The Hartree–Fock weight in 2H-1,2,3-triazole, from energy moments

2H-1,2,3-Triazole, C₂H₃N₃, is the planar ring N–NH–N–CH–CH, numbered 1 to 5 in that order. The ring atoms lie on a circle in the yz plane, with z pointing from its centre to N2 and numbers increasing from +z towards +y, and outside bonds are radial. Its bonds, and their symmetric copies, are N1–N2 = 1.32, N3–C4 = 1.32, C4–C5 = 1.43, N–H = 1.01 and C–H = 1.09 Å. Ĥ is the Coulomb Hamiltonian of 6 π electrons (30 more are frozen) in 5 orbitals: π₁² π₂² π₃² of Hartree–Fock (RHF) in cc-pVDZ, and the 2 virtual π combinations closest to the STO-3G space. Its rounded integrals define a finite-basis problem, not the continuum one. Energies are in mEh, with totals counted from E(RHF) = −240.788 Eh. The Fock levels are π₁ −646 (44% on N2), π₂ −393 (38% each on N1 and N3), π₃ −379 (35% on N2), π₄ 231 (30% each on N1 and N3) and π₅ 325 (38% each on C4 and C5). Percentages are uncertified weights of orbitals on atoms and, below, of vectors in excitations i → a of the RHF determinant (only the largest are listed).

ψ is the lowest of 28 ¹A₁ states (in C₂v), with energy E₀. Bound w = |⟨Φ|ψ⟩|², for the RHF determinant Φ, from its Lanczos coefficients a_k (diagonal) and b_k, which encode its energy moments, and a sharp floor under the second level. Bounds are rounded outwards. Widths are taken from the printed bounds; other table entries, intermediate steps and diagnostics use unrounded values.

As exceptions, (V/D)², the share of the variance and the share of the slack come from the printed numbers.

The second ¹A₁ level (54% π₃ → π₄), rounded down, is β = 249. A verified Cholesky factorization of Ĥ − β plus a rank-one term proves that only ψ lies below it (this step needs the whole matrix, and is not timed below). So w is Φ's whole weight below 249. These are the heaviest excitations in ψ, each with the norm V and mean energy D of its part of ĤΦ, and the first-order weight (V/D)² (all uncertified):
excitation | coupling V | energy D | (V/D)² | weight in ψ
π₂² → π₄² | 101 | 703 | 0.021 | 0.020
π₂ π₃ → π₄ π₅ | 93 | 846 | 0.012 | 0.015
π₁ π₂ → π₄ π₅ | 84 | 1158 | 0.0053 | 0.0097
π₃² → π₅² | 70 | 904 | 0.0060 | 0.0063
π₃² → π₄² | 74 | 781 | 0.0090 | 0.0044

Their V² make up 74% of the variance, b₁² = 221.28². With a₁ = 0, Cantelli's inequality gives w ≥ 249²/(249² + 221.28²) ≈ 0.558. Next, a₂ = 891.03, so the Ritz values are 445.515 ∓ √(445.515² + 221.28²) = −51.93 and 942.96. As E₀ is below the first, averaging (Ĥ − 942.96)² in Φ gives w ≤ (221.28² + 942.96²)/994.89² ≈ 0.948 (Gauss). For the other side, the pivots of the Lanczos matrix minus β start from d₁ = −249, with d₂ = 891.03 − 249 + 221.28²/249 = 838.7. Closing the chain with a* = β + b₂²/d₂ = 249 + 332.24²/838.7 = 380.6 makes β an eigenvalue, with the levels −68.6, 249 and 1091.2 (Gauss–Radau) and the lowest eigenvector (1, −0.3100, 0.2293). No spectrum with these moments has less weight below β (Chebyshev–Markov–Stieltjes), so w ≥ 1/(1 + 0.3100² + 0.2293²) ≈ 0.870.

Repeating this for 6 steps (0.6 ms to find a_k and b_k), the lowest levels also enclose E₀ (Lehmann, Ritz). The last column uses the uncertified w = 0.93345:
k | a_k | b_k | d_k | a* | E₀ ≥ | E₀ ≤ | w ≥ | w ≤ | width/(1 − w)
1 | 0 | 221 | −249 | 52 | −196.7 | 0 | 0.558 | 1 | 6.6
2 | 891 | 332 | 839 | 381 | −68.6 | −51.9 | 0.870 | 0.948 | 1.2
3 | 1498 | 621 | 1117 | 594 | −58.7 | −55.9 | 0.920 | 0.938 | 0.27
4 | 1630 | 572 | 1036 | 564 | −57.08 | −56.64 | 0.9310 | 0.9345 | 0.053
5 | 1481 | 428 | 916 | 449 | −56.825 | −56.774 | 0.93318 | 0.93366 | 0.0072
6 | 1048 | 493 | 599 | 655 | −56.804 | −56.793 | 0.93339 | 0.93352 | 0.0020

At k = 3, 75% of the slack is in the lower bound, whose spectrum puts 0.027 at 249. The true second level has 6.8×10⁻⁵, and the heaviest excited levels have 0.020 at 640 (32% π₂² → π₄²), 0.012 at 668 (40% π₂ π₃ → π₄ π₅) and 0.012 at 946 (27% π₁ π₂ → π₄ π₅), uncertified. Lowering β to 96 or 4 would leave w ≥ 0.886 or 0.718. Knowing E₀ = −56.80 would give Eckart's w ≥ 249/305.80 ≈ 0.814, and Gordon's w ≤ 1/(1 + (56.80/221.28)²) ≈ 0.939, and then [0.923, 0.935] at k = 2, [0.9317, 0.9337] at k = 3 and [0.93318, 0.93350] at k = 4.